Two-sided bounds on the ionization energies of 1,2-dioxetanone

1,2-Dioxetanone, C₂H₂O₃, has the SMILES O=C1COO1, whose order numbers its heavy atoms. The conformer taken has these (x, y, z) in Å and their images under x → −x: O1 (0, 0.10, −2.00), C2 (0, 0.28, −0.83), C3 (0, −0.49, 0.48), O4 (0, 0.78, 1.16), O5 (0, 1.48, −0.16), H on C3 (−0.90, −1.08, 0.68). Ĥ is the Coulomb Hamiltonian of 8 electrons (30 more are frozen) in 8 orbitals: 14a′² 3a″² 15a′² 4a″² of Hartree–Fock (RHF) in cc-pVDZ, and the span of their 4 most occupied MP2 natural virtuals. Its rounded integrals define a finite-basis problem, not the continuum one. Energies are in eV, with totals counted from E(RHF) = −301.376 Eh. The Fock levels are 14a′ −15.60 (34% on O4), 3a″ −15.49, 15a′ −13.08 (58% on O1), 4a″ −12.88 (38% on O4), 16a′ 8.92 (51% on O4), 5a″ 9.28 (59% on C2), 17a′ 20.58 and 6a″ 29.47. Percentages are uncertified weights of orbitals on atoms and, below, of vectors in excitations i → a of the RHF determinant (only the largest are listed).

ψ is the lowest of 900 ¹A′ states (in Cs). Bound the vertical ionization energies I₁ ≤ I₂ ≤ …, counted within each symmetry, to ²A″ and ²A′ states of C₂H₂O₃⁺ in the same orbitals, with trial spaces of up to n + 1 holes and n particles (1h, 2h1p, …) and sharp floors under higher levels. Bounds are rounded outwards. Widths are taken from the printed bounds; other table entries, intermediate steps and diagnostics use unrounded values.

As exceptions, the intervals for I + ε and comparisons between bounds come from the printed numbers. In the tables, the Ritz value θ₁ is an upper bound, and so is rounded up.

A converged Temple bound fixes ψ's energy at −1.9449. Counted from there, Ritz values θ_j are upper bounds on I_j. Let W be the Gram matrix of their residuals, with W₁₁ = σ₁². Let β_m be level m + 1, rounded down after an untimed diagonalization and proved by a Cholesky factorization, so that I_(m+1) ≥ β_m. If θ_m < β_m, the eigenvalues of the m×m matrix θ_j δ_jk − W_jk/√((β_m − θ_j)(β_m − θ_k)) are lower bounds on I₁ to I_m (Lehmann; Temple for m = 1).

²A″ has 1176 states, beginning with 91% 4a″ hole, 88% 3a″ hole, 68% 15a′ 4a″ → 16a′ and 71% 15a′ 4a″ → 16a′, and β₁ = 14.77, β₂ = 20.08 and β₃ = 20.99. The bare 4a″ hole has θ = 12.877 + 1.945, and 28% of its variance is from 2h1p terms; its largest part is 13% 14a′² 4a″ → 16a′². At 3h2p, θ₁ = 12.466, θ₂ = 14.898, W₁₁ = 6.935, W₂₂ = 8.383 and |W₁₂| = 1.405. Temple gives I₁ ≥ 12.466 − 6.935/(14.77 − 12.466) ≈ 9.45. For m = 2 the diagonal is 12.466 − 6.935/7.614 = 11.56 and 14.898 − 8.383/5.182 = 13.28, and the coupling 1.405/√(7.614×5.182) = 0.224, so I₁ ≥ 11.52 and I₂ ≥ 13.30.
space | size | ms | θ₁ | σ₁ | I₁ ≥ (m = 1) | I₁ ≥ (m = 2) | I₁ ≥ (m = 3) | I₂ without β₁
1h | 2 | 3 | 14.83 | 9.82 | – | −21.93 | – | [−2.92, 17.44]
2h1p | 34 | 4 | 13.80 | 7.97 | −51.15 | 0.75 | – | [4.05, 16.06]
3h2p | 206 | 6 | 12.47 | 2.63 | 9.45 | 11.52 | −27.25 | [13.30, 14.90]
4h3p | 588 | 32 | 12.41 | 1.61 | 11.30 | 12.06 | 12.09 | [14.47, 14.80]
5h4p | 970 | 120 | 12.372 | 0.329 | 12.326 | 12.357 | 12.358 | [14.748, 14.777]
6h5p | 1142 | 190 | 12.3709 | 0.152 | 12.3611 | 12.3678 | 12.3681 | [14.7730, 14.7750]
At 2h1p, m = 2 is 5.0 times as tight as Temple. At 3h2p, m = 3 is 13 times looser than Temple.

²A′ has 1176 states, beginning with 92% 15a′ hole, 93% 14a′ hole, 84% 4a″² → 16a′ and 92% 3a″ 4a″ → 16a′, and β₁ = 15.61, β₂ = 19.72 and β₃ = 22.02. The bare 15a′ hole has θ = 13.080 + 1.945, and 27% of its variance is from 2h1p terms; its largest part is 12% 14a′² 15a′ → 16a′². At 3h2p, Temple gives I₁ ≥ 12.603 − 2.876²/(15.61 − 12.603) ≈ 9.85.
space | size | ms | θ₁ | σ₁ | I₁ ≥ (m = 1) | I₁ ≥ (m = 2) | I₁ ≥ (m = 3) | I₂ without β₁
1h | 2 | 3 | 15.03 | 10.0 | −158 | −20.85 | – | [−6.35, 17.55]
2h1p | 34 | 4 | 13.81 | 7.75 | −19.42 | −7.42 | −49.48 | [4.25, 16.97]
3h2p | 206 | 6 | 12.61 | 2.88 | 9.85 | 11.42 | 4.04 | [14.53, 15.69]
4h3p | 588 | 33 | 12.51 | 1.42 | 11.85 | 12.22 | 12.29 | [15.29, 15.65]
5h4p | 970 | 120 | 12.484 | 0.410 | 12.429 | 12.460 | 12.466 | [15.6083, 15.6181]
6h5p | 1142 | 210 | 12.4823 | 0.116 | 12.4778 | 12.4803 | 12.4808 | [15.6151, 15.6177]
At 5h4p, m = 3 is 3.1 times as tight as Temple. At 3h2p, m = 3 is 3.1 times looser than Temple.

The best bounds, including those from β, compare with Koopmans' theorem (ε is the Fock level, as rounded) as follows, for the distinct tabulated levels enclosed to within 2 eV:
state | largest part | I | width/I | Koopmans' −ε | I + ε
1 ²A″ | 91% 4a″ hole | [12.3681, 12.3709] | 0.023% | 12.88 | [−0.5119, −0.5091]
1 ²A′ | 92% 15a′ hole | [12.4808, 12.4823] | 0.012% | 13.08 | [−0.5992, −0.5977]
2 ²A″ | 88% 3a″ hole | [14.7730, 14.7750] | 0.014% | 15.49 | [−0.7170, −0.7150]
2 ²A′ | 93% 14a′ hole | [15.6151, 15.6177] | 0.017% | 15.60 | [0.0151, 0.0177]